Two-photon Rabi model with a Kerr term: which of two sectors lies lower

A doublet (σz = ±1, σ₊ = σ₋† = |↑⟩⟨↓|) couples to an untruncated oscillator a. In units of a's quantum,
H = a†a + 1.5σz + 0.05a†²a² + 0.6(a² + a†²)(σ₊ + σ₋).
E₁ is the lowest energy among the states that H connects to |0,↓⟩ (no quanta), and E₂ the same for |1,↓⟩. Enclose E₂ − E₁.

Bounds are rounded outwards (lower ones down, upper ones up), and pivots are rounded down. Gaps come from the printed numbers.

First sector. a²σ₊ annihilates |0,↓⟩, and a†²σ₊ and a†²σ₋ alternately generate |0,↓⟩, |2,↑⟩, |4,↓⟩, |6,↑⟩, |8,↓⟩, …. In this chain d(n) = ⟨n|H|n⟩ and β(n) = ⟨n−1|H|n⟩², counting sites from 0.
|4j,↓⟩: d(2j) = 4j − 1.5 + 0.05(4j)(4j−1) = 0.8j² + 3.8j − 1.5, β(2j) = 0.36(4j)(4j−1).
|4j+2,↑⟩: d(2j+1) = (4j+2) + 1.5 + 0.05(4j+2)(4j+1) = 0.8j² + 4.6j + 3.6, β(2j+1) = 0.36(4j+2)(4j+1).
Thus d = −1.5, 3.6, 3.1, 9, 9.3, 16, 17.1, 24.6, … and β = 0, 0.72, 4.32, 10.8, 20.16, 32.4, 47.52, 65.52, ….

Second sector. a²σ₊ annihilates |1,↓⟩, and a†²σ₊ and a†²σ₋ alternately generate |1,↓⟩, |3,↑⟩, |5,↓⟩, |7,↑⟩, |9,↓⟩, ….
|4j+1,↓⟩: d(2j) = (4j+1) − 1.5 + 0.05(4j+1)(4j) = 0.8j² + 4.2j − 0.5, β(2j) = 0.36(4j+1)(4j).
|4j+3,↑⟩: d(2j+1) = (4j+3) + 1.5 + 0.05(4j+3)(4j+2) = 0.8j² + 5j + 4.8, β(2j+1) = 0.36(4j+3)(4j+2).
Thus d = −0.5, 4.8, 4.5, 10.6, 11.1, 18, 19.3, 27, … and β = 0, 2.16, 7.2, 15.12, 25.92, 39.6, 56.16, 75.6, ….

In the first sector, ψ = (50, −10, 6, −2) has Σψ² = 2640 and Σdψ² = −3750 + 360 + 111.6 + 36 = −3242.4, and the links subtract 2(500√0.72 + 60√4.32 + 12√10.8) ≥ 1176.8, so ⟨H⟩ ≤ (−3242.4 − 1176.8)/2640 ≤ −1.673. For any weight q > 0, a link can lower the energy by at most qψ(n)² + (β/q)ψ(n−1)², by a completed square. So H ≥ diag R, with R(n) = d(n) − q(n) − β(n+1)/q(n+1) and q(0) = 0. In the second sector, q(2j) = 0.9(4j+1) and q(2j+1) = 0.9(4j+3) give, for n ≥ 1,
R(2j) = 0.8j² + 4.2j − 0.5 − 0.9(4j+1) − 0.4(4j+2) = 0.8j² − j − 2.2,
R(2j+1) = 0.8j² + 5j + 4.8 − 0.9(4j+3) − 0.4(4j+4) = 0.8j² − 0.2j + 0.5.
Beyond site 4, R(n) ≥ R(6) = 2 ≥ x = −1.05, so there the pivots of H − x, eliminated inwards by p(n) = d(n) − x − β(n+1)/p(n+1), are at least q(n). From q(5) = 9.9, rounding down:
p(4): 12.15 − 39.6/9.9 → 8.15
p(3): 11.65 − 25.92/8.15 → 8.469
p(2): 5.55 − 15.12/8.469 → 3.764
p(1): 5.85 − 7.2/3.764 → 3.937
p(0): 0.55 − 2.16/3.937 → 0.001
All are positive, so E₂ ≥ −1.05 > −1.673 ≥ E₁.

Conversely, for E₂, ψ = (50, −18, 12, −5, 2) has Σψ² = 2997 and Σdψ² = −1250 + 1555.2 + 648 + 265 + 44.4 = 1262.6, and the links subtract 2(900√2.16 + 216√7.2 + 60√15.12 + 10√25.92) ≥ 4373, so ⟨H⟩ ≤ (1262.6 − 4373)/2997 ≤ −1.037. For E₁, q(2j) = 0.9(4j) and q(2j+1) = 0.9(4j+2) give
R(2j) = 0.8j² + 3.8j − 1.5 − 0.9(4j) − 0.4(4j+1) = 0.8j² − 1.4j − 1.9,
R(2j+1) = 0.8j² + 4.6j + 3.6 − 0.9(4j+2) − 0.4(4j+3) = 0.8j² − 0.6j + 0.6.
Beyond site 3, R(n) ≥ R(4) = −1.5 ≥ x = −1.681, and from q(4) = 7.2:
p(3): 10.681 − 20.16/7.2 → 7.881
p(2): 4.781 − 10.8/7.881 → 3.41
p(1): 5.281 − 4.32/3.41 → 4.014
p(0): 0.181 − 0.72/4.014 → 0.001
Hence 0.623 ≤ E₂ − E₁ ≤ −1.037 + 1.681 = 0.644.

With more digits, and the two gaps' sum relative to the splitting of about 0.635:
last site kept | E₁ | E₂ | both gaps/splitting | decided | time
1 | [−2.50, −1.63] | [−2.40, −0.88] | 3.8 | no | 7 ms
2 | [−1.693, −1.665] | [−1.10, −0.98] | 0.23 | yes | 7 ms
4 | [−1.6793, −1.6772] | [−1.049, −1.038] | 0.021 | yes | 7 ms
6 | [−1.678258, −1.678170] | [−1.04361, −1.04312] | 9.1e-4 | yes | 8 ms
8 | [−1.6782106, −1.6782084] | [−1.043347, −1.043335] | 2.2e-5 | yes | 9 ms
So 0.634861 ≤ E₂ − E₁ ≤ 0.634876 from the last row, against 1 without the coupling. The last row's upper states have ⟨a†a⟩ ≈ 0.161 and ⟨σz⟩ ≈ −0.912, against ⟨a†a⟩ ≈ 1.53 and ⟨σz⟩ ≈ −0.754 (uncertified).

With the couplings scaled by λ:
λ | E₂ − E₁
0.25 | [0.983, 0.984]
0.5 | [0.929, 0.930]
0.75 | [0.826, 0.827]
1 | [0.634, 0.635]
1.25 | [0.210, 0.211]
1.5 | [−0.000171, −0.000170]
2 | [−0.0000000967, −0.0000000953]
Both levels are continuous in λ, so they cross between λ = 1.25 and 1.5.